Closed-walk bounds for the Γ-matrix Kitaev model on a modulated diamond lattice, K = (1, 1, 3, 2)

Spins 3/2, each with five anticommuting Hermitian matrices Γ that square to 1, sit on an infinite diamond lattice with a periodic pattern of couplings. Its 3D cell has four sites (A, B, C, D), and C(1,0,0) is C shifted by (1,0,0) cells. Each cell's eight bonds form four symmetry classes:
class 1, K₁ = 1: A–B (making dimers)
class 2, K₂ = 1: A–C, A–C(1,0,0), A–C(0,1,0) (making sheets)
class 3, K₃ = 3: C–D(0,0,1) (making dimers)
class 4, K₄ = 2: B–D, B–D(0,1,0), B–D(−1,1,0) (making sheets)
A site uses a different Γ for each of its bonds in H = Σ K ΓᵢΓⱼ. Bound the ground-state energy per site, e, without assuming a flux sector.

Bounds are rounded outwards (lower ones down, upper ones up). Gaps come from the printed bounds.

Kitaev's mapping turns H into free Majorana fermions with conserved bond signs uᵢⱼ = −uⱼᵢ = ±1. For the best signs, e = −⟨|ε|⟩/2, averaged over the eigenvalues ε of Mᵢⱼ = iKuᵢⱼ. Row sums show |ε| ≤ 9. The moments μₙ = ⟨εⁿ⟩ count closed walks, and odd loops cancel against their reverses. Let w₁, w₂, w₃, w₄ be the mean product of iu around these loops, from −1 (π flux) to 1:
w₁: A–C–D(0,0,1)–B(0,0,1)–D(0,1,1)–C(0,1,0), three hexagons a cell
w₂: B–D–B(1,−1,0)–D(1,0,0)–B(1,0,0)–D(0,1,0), one hexagon a cell
w₃: A–B–D(0,1,0)–B(0,1,0)–A(0,1,0)–C(0,1,0), three hexagons a cell
w₄: A–C(1,0,0)–A(1,0,0)–C(1,1,0)–A(0,1,0)–C(0,1,0), one hexagon a cell
With ΣK² = 4 at A, 13 at B, 12 at C and 21 at D,
  μ₂ = 25/2
  μ₄ = 637/2
  μ₆ = 9605 + 324w₁ + 192w₂ + 36w₃ + 3w₄
  μ₈ = 630133/2 + 23760w₁ + 19968w₂ + 2640w₃ + 168w₄ + 2400v
where −1 ≤ v ≤ 1 averages the twelve further loops a cell that 8 steps can trace.

Cauchy–Schwarz gives e ≥ −√μ₂/2 ≥ −1.7678. An even polynomial that touches t = |ε| from above at 2 and 6 uses more:
  10944 + 3760t² − 92t⁴ + t⁶ − 12288t = (t − 2)²(t − 6)²(76 + 16t + t²) ≥ 0.
Averaging gives 12288⟨|ε|⟩ ≤ 38247 + 324w₁ + 192w₂ + 36w₃ + 3w₄, which is at most 38802, at w₁ = 1, w₂ = 1, w₃ = 1 and w₄ = 1. So e ≥ −6467/4096 > −1.5789.

For a trial sector, take u = 1 along each bond as listed, but −1 on A–C and B–D(0,1,0), repeated in every cell. Then w₁ = 1, w₂ = 1, w₃ = 1 and w₄ = 1, and this sector has μ₄ = 637/2 and μ₆ = 10160. Hölder's inequality gives e ≤ −√(μ₂³/μ₄)/2 ≤ −1.2381, and polynomials under |ε| of degree 8, 12 and 32 give −1.3796, −1.4290 and −1.4926. An uncertified band sum is −1.5022.

Any even polynomial above |ε| on [0, 9] bounds e from below once every loop is given its worst flux. A linear program picks one of each degree, and Sturm's theorem checks it. The last two columns describe the uncertified optimum, and like the gap they use the loop relations.
degree | loop types | e ≥ | with loop relations | relative gap to −1.4926 | touches at t | w₁, w₂, w₃, w₄
2 | 0 | −1.7678 | −1.7678 | 18% | 3.5 | –
4 | 0 | −1.6888 | −1.6888 | 13% | 3.2, 9.0 | –
6 | 4 | −1.5758 | −1.5758 | 5.6% | 2.2, 5.8 | 1, 1, 1, 1
8 | 8 | −1.5649 | −1.5622 | 4.7% | 2.0, 5.6, 9.0 | 1, 1, 1, 1
10 | 28 | −1.5419 | −1.5300 | 2.5% | 1.5, 4.4, 6.4 | 1, 1, 1, 1
12 | 112 | −1.5406 | −1.5259 | 2.2% | 1.5, 4.3, 6.4, 9.0 | 1, 1, 1, 1
The 3189 loop relations at degree 12 are among the linear inequalities that follow when two loops' signs fix that of a third.

The best lower bound is the table's entry for degree 12 with loop relations, from a separate polynomial that isn't printed. So −1.5259 ≤ e ≤ −1.4926. At degree 12 with the loop relations, w₁ ≤ −0.46 would force e ≥ −1.4925, so over 27% of those hexagons have zero flux. The 0.0333 between the bounds is too wide for this energy argument to fix the sign of w₁, w₂ or w₃. Only w₁, w₂ and w₃ were tested in this way.